Free energy of the spin-½ XY antiferromagnet on the kagome lattice at T = 3

The infinite kagome lattice has sites A, B and C in each cell (x,y). The bonds are A–B, A–B(−1,0), A–C, A–C(0,−1), B–C, B–C(1,−1) and their translates, where a bare letter means cell 0. Each site has Pauli matrices X, Y, Z, and H is the sum of XᵢXⱼ + YᵢYⱼ over bonds. Bound f = −T ln tr e^(−H/T) per site.

Bounds are rounded outwards (lower ones down, upper ones up). Gaps and their scale Δ come from the printed numbers, and Δ is rounded up.

Cover the lattice with copies of a tile of N sites. The product of their Gibbs states gives Nf ≤ −T ln tr e^(−H_tile/T) + ⟨cut bonds⟩ (Gibbs–Bogoliubov). For a lower bound, put bonds related by H's symmetries in one class, and divide each coupling in the tile by the share of its class that the tiles keep. H is then the mean of that tiling's symmetric images, and as f is concave in H, Nf is at least the scaled tile's free energy.

The tile 1 = A, 2 = B, 3 = C has these levels, with Sᶻ = ΣZᵢ/2.
Sᶻ = ±1/2: on ↑↑↓, ↑↓↑, ↓↑↑, [0, 2, 2; 2, 0, 2; 2, 2, 0] gives −2 (×2), 4
Sᶻ = ±3/2: 0
The trace is 4e^(2/3) + 2 + 2e^(−4/3) ≈ 10.31813, and the cut bonds average zero, so f ≤ −2.3339. Scaling 1–2, 1–3, 2–3 by 2 makes the trace 4e^(4/3) + 2 + 2e^(−8/3) ≈ 17.3136, so f ≥ −2.8515.

These are the bounds from the most compact tiles found, with times that leave out that search.
N | bonds kept | f ≥ | f ≤ | time
3 | 3 of 6 | −2.8515 | −2.3339 | 0.02 s
6 | 7 of 12 | −2.8200 | −2.3836 | 0.02 s
9 | 12 of 18 | −2.7223 | −2.4123 | 0.08 s
12 | 18 of 24 | −2.6749 | −2.4515 | 3 s

Now order the sites by y, then x, then letter. Give each a shield, a few earlier sites, and let h be its bonds to earlier sites. By strong subadditivity, f is at least the mean over sites of ⟨h⟩ − T[S(site and shield) − S(shield)]. Each term alone is at least −T ln λmax(R), where R is e^(−h/T) traced over the site.
A has the earlier neighbours B(−1,0), C(0,−1), and R has eigenvalues 2.000, 2.478 (×2), 2.957. Its shield then grows by C(1,−1), C(−1,0), C(2,−1).
B has the earlier neighbours A, C(1,−1), and R has eigenvalues 2.000, 2.478 (×2), 2.957. Its shield then grows by C(2,−1), C(−1,0), C(3,−1).
C has the earlier neighbours B, A, and R has eigenvalues 2.000, 2.478 (×2), 2.957. Its shield then grows by C(−1,0), C(2,−1), C(−2,0).
So −ln(2.957 × 2.957 × 2.957) gives f ≥ −3.26. The Markov entropy decomposition instead minimizes that mean over density matrices that agree wherever their images under H's symmetries overlap, with shields grown to k sites. Its gap to the best tiling's f ≤ −2.4515 is given relative to Δ = 0.507, the most that the best lower bound lets f lie below −T ln 2.
k | unknown averages | f ≥ | gap/Δ | time
2 | 4 | −2.6167 | 33% | 0.1 s
3 | 32 | −2.5879 | 27% | 0.2 s
4 | 137 | −2.5862 | 27% | 0.5 s
5 | 652 | −2.5861 | 27% | 3 s

These are some uncertified averages in the density matrices that attain those bounds, with a dash where none of them holds the sites.
average | k = 2 | k = 3 | k = 5
⟨XX⟩ on A, B | −0.224 | −0.217 | −0.216
⟨XX⟩ on A, C(1,−1) | 0.542 | 0.050 | 0.043
⟨XX⟩ on B(−1,0), C(1,−1) | – | −0.027 | −0.007
⟨XX⟩ on C(0,−1), C(1,−1) | – | −0.015 | −0.017
⟨XX⟩ on A, C(2,−1) | – | 0.108 | 0.002

For comparison, the high-temperature series −T ln 2 − 2T⁻¹ + (4/3)T⁻² + (7/3)T⁻³ is no bound. It is set beside the bounds on f here.
T | k = 4 ≥ | tiles ≤ | series
12 | −8.475 | −8.435 | −8.474
6 | −4.452 | −4.377 | −4.444
3 | −2.587 | −2.451 | −2.512
3/2 | −1.806 | −1.590 | −1.089
3/4 | −1.514 | −1.223 | 4.715